Lowest level of a nonomino with free, hard and attractive walls

· · A · ·
· B C · ·
D E F G H
· I · · ·

In the union of these 9 unit squares, a particle has the energy ∫|∇ψ|² + ∮αψ², so that ∂ψ/∂n + αψ = 0 on the boundary. Here α = −0.5 along the left of B; α = ∞ (hard, ψ = 0) along the bottom of I, the top of B and the right of AC; and α = 0 (free, or Neumann) on every other wall. Bound the lowest eigenvalue λ, in the continuum, and decide its sign. Also bound s = ∫ψ² over the wall with α = −0.5, for the normalized ground state.

Bounds are rounded outwards (lower ones down, upper ones up). Gaps and the bounds on s come from the printed numbers.

Along a straight run of squares, the energy per unit probability is at least the lowest level of an interval with the same length and end coefficients.

direction | runs | length | α at the ends | level ≥
along x | A | 1 | 0, ∞ | 2.467
along x | BC | 2 | −0.5, ∞ | 0
along x | DEFGH | 5 | 0, 0 | 0
along x | I | 1 | 0, 0 | 0
along y | ACF | 3 | 0, 0 | 0
along y | BEI | 3 | ∞, ∞ | 1.096
along y | D, G, H | 1 | 0, 0 | 0

No square's two runs are cheaper than C's, so slicing gives λ ≥ 0.

From above, try a piecewise bilinear ψ with these corner values:

 ·  ·  0  0  ·  ·
 ·  0  0  0  ·  ·
 3  2  2  0 15 19
 3  2  2  7 14 19
 ·  0  0  ·  ·  ·

Summed over A to I, ∫|∇ψ|² = (0 + 24 + 16 + 6 + 0 + 136 + 844 + 124 + 24)/6 = 587/3 and ∫ψ² = (0 + 48 + 16 + 228 + 144 + 328 + 3322 + 10162 + 48)/36 = 3574/9. The integral of ψ² is 4/3 where α = −0.5. So λ ≤ 1755/3574 ≤ 0.4911.

Hersch's method gives each shared edge its own number p, and adds p∫ψ² over that edge to the energy on one side and −p∫ψ² on the other, which changes nothing in total. Each square then separates into intervals with these Robin coefficients at their ends (α at walls), and λ is at least the lowest square's level. The table gives each interval's two coefficients and its ground state, with rounded constants and coordinates measured within the square, and adds up the exact levels, each rounded down.

square | x ends: ground state | y ends: ground state | level ≥
A | (0, ∞): cos(πx/2) | (−1.34, 0): cosh(1.48(1−y)) | 2.467 − 2.206 = 0.261
B | (−0.5, −0.55): cosh(1.07x − 0.51) | (−0.48, ∞): sin(1.19(1−y)) | −1.150 + 1.407 = 0.257
C | (0.55, ∞): sin(1.86(1−x)) | (−1.77, 1.34): cosh(1.78(1−y) + 0.98) | 3.454 − 3.184 = 0.270
D | (0, 0.29): cos(0.514x) | (0, 0): 1 | 0.264
E | (−0.29, −0.57): cosh(0.976x − 0.31) | (0.91, 0.48): cos(1.10y − 0.69) | −0.952 + 1.213 = 0.261
F | (0.57, −0.84): cosh(0.905x + 0.74) | (0, 1.77): cos(1.04y) | −0.819 + 1.080 = 0.261
G | (0.84, −0.29): sin(0.508x + 0.54) | (0, 0): 1 | 0.258
H | (0.29, 0): cos(0.514(1−x)) | (0, 0): 1 | 0.264
I | (0, 0): 1 | (∞, −0.91): sin(0.515y) | 0.265

Hence λ ≥ 0.257, set by B. Subdividing tightens this. Each row below uses the optimal p on its grid for the lower bound, and Rayleigh–Ritz with piecewise biquadratic functions for the upper one. The best trial state's kinetic energy is 0.350. Graded parts grow as 1:3:5:… from both ends.

parts per side | numbers p | functions | lower | upper | gap/kinetic energy | time
1 | 9 | 44 | 0.262 | 0.397 | 39% | 7 ms
2 equal | 54 | 162 | 0.285 | 0.377 | 26% | 20 ms
4 graded | 252 | 614 | 0.314 | 0.357 | 12% | 30 ms
8 graded | 1080 | 2382 | 0.330 | 0.349 | 5.4% | 0.1 s
16 graded | 4464 | 9374 | 0.3379 | 0.3457 | 2.2% | 0.4 s

The attraction is too weak to pull λ below zero, which slicing is the first to prove.

If α = −0.5 is changed to β, the old ground state shows that the new level is at most 0.3457 + (β + 0.5)s.

β | lower | upper | hence
−0.75 | 0.332 | 0.344 | s ≤ 0.0548
−0.55 | 0.335 | 0.347 | s ≤ 0.214
−0.45 | 0.335 | 0.347 | nothing
−0.25 | 0.337 | 0.349 | nothing

The best biquadratic trial state has s = 0.00859.